Bazley's bounds for two electrons on a sphere

Two electrons on the surface of a sphere in ℝ³ have H = −½(∇₁² + ∇₂²) + V, with V = 2/r along the chord r, for unit radius. For a radius of 2 bohr the energy is E/4 hartree. E is the lowest level of symmetry ¹Fᵉ, whose states are functions of r times (ζ₁z₂ − ζ₂z₁)(ζ₁² − ζ₂²), with ζ = x + iy.

Bounds are rounded outwards (lower ones down, upper ones up). Gaps and other percentages come from the printed numbers.

Write the state as f(r) times the free state with orbital momenta 1 and 3. On f, H = 7 + K + V, and means ⟨…⟩ have the weight r⁵(4 − r²)² on [0, 2]. Here Krᵏ = ¼k(k + 10) rᵏ − k(k + 4) rᵏ⁻², so Kr² = −12 + 6r² and Kr⁴ = −32r² + 14r⁴. ⟨Krᵏ⟩ = 0 and ⟨r⟩ = 320/231 give ⟨r⁻¹⟩ = 16/21, ⟨r²⟩ = 2, ⟨r³⟩ = 1280/429, ⟨r⁴⟩ = 32/7, ⟨r⁵⟩ = 1024/143, ⟨r⁶⟩ = 80/7, ⟨r⁷⟩ = 4096/221, ⟨r⁸⟩ = 640/21 and ⟨r⁹⟩ = 16384/323.

K has eigenfunctions f₀ = 1, f₁ = 1 − (1/2)r² and f₂ = 1 − (7/6)r² + (7/24)r⁴, at 0, 6 and 14, and ⟨f₁²⟩ = ⟨1 − r² + (1/4)r⁴⟩ = 1 − 2 + 8/7 = 1/7 and ⟨f₂²⟩ = ⟨1 − (7/3)r² + (35/18)r⁴ − (49/72)r⁶ + (49/576)r⁸⟩ = 1 − 14/3 + 80/9 − 70/9 + 70/27 = 1/27. If P projects on the first n, Schwarz's inequality gives Bazley's V ≥ P(PV⁻¹P)⁻¹P. K plus this smaller operator is an n × n matrix with all other levels untouched, so its levels are lower bounds. V⁻¹ = r/2 needs
⟨f₀|r|f₀⟩ = ⟨r⟩ = 320/231
⟨f₀|r|f₁⟩ = ⟨r − (1/2)r³⟩ = 320/231 − 640/429 = −320/3003
⟨f₁|r|f₁⟩ = ⟨r − r³ + (1/4)r⁵⟩ = 320/231 − 1280/429 + 256/143 = 192/1001
⟨f₀|r|f₂⟩ = ⟨r − (7/6)r³ + (7/24)r⁵⟩ = 320/231 − 4480/1287 + 896/429 = −64/9009
⟨f₁|r|f₂⟩ = ⟨r − (5/3)r³ + (7/8)r⁵ − (7/48)r⁷⟩ = 320/231 − 6400/1287 + 896/143 − 1792/663 = −3776/153153
⟨f₂|r|f₂⟩ = ⟨r − (7/3)r³ + (35/18)r⁵ − (49/72)r⁷ + (49/576)r⁹⟩ = 320/231 − 8960/1287 + 17920/1287 − 25088/1989 + 12544/2907 = 142400/2909907.
Normalized, V⁻¹ ≈ [[0.6926, −0.1410, −0.01846], [−0.1410, 0.6713, −0.1695], [−0.01846, −0.1695, 0.6606]], which is inverted before rounding.
n = 1 gives the level 2/(320/231) ≈ 1.444 < 6, so E − 7 ≥ 1.443.
For n = 2, inverting and adding K gives [[1.5082, 0.3167], [0.3167, 7.5561]], with lowest eigenvalue 4.53215 − √(3.02395² + 0.3167²) ≈ 1.492 < 14, so E − 7 ≥ 1.491.
For n = 3, inverting and adding K gives [[1.519, 0.353, 0.133], [0.353, 7.675, 0.439], [0.133, 0.439, 15.630]], with lowest eigenvalue 1.498 < 24, so E − 7 ≥ 1.498.

From above, ⟨1/r − (1/2)r⟩ = 16/21 − 160/231 = 16/231 and ⟨1/r − r + (1/4)r³⟩ = 16/21 − 320/231 + 320/429 = 368/3003 give the Ritz matrix [[1.524, 0.367], [0.367, 7.716]], with lowest eigenvalue 4.62 − √(3.096² + 0.367²) ≈ 1.502. Here are the bounds on E − 7, with gaps relative to V's shift of this level, about 1.50.
n | lower | upper | gap
1 | 1.443 | 1.524 | 5.4%
2 | 1.491 | 1.503 | 0.80%
4 | 1.4996 | 1.5008 | 0.080%
8 | 1.500574 | 1.500648 | 0.0049%
16 | 1.5006408 | 1.5006446 | 0.00025%
32 | 1.50064430 | 1.50064447 | 1.1×10⁻⁵%
The last step divides the gap by 0.00025/(1.1×10⁻⁵) ≈ 23 ≈ 2^4.5, and 95% of the rest is the lower bound's, measured from the middle of the final enclosure. Even functions miss the cusp f′(0)/f(0) = 2/5. Inner projections and Rayleigh–Ritz on 6 powers of r, odd ones included (20 ms), give 1.50064446164 ≤ E − 7 ≤ 1.50064446176. Altogether 8.50064446164 ≤ E ≤ 8.50064446176.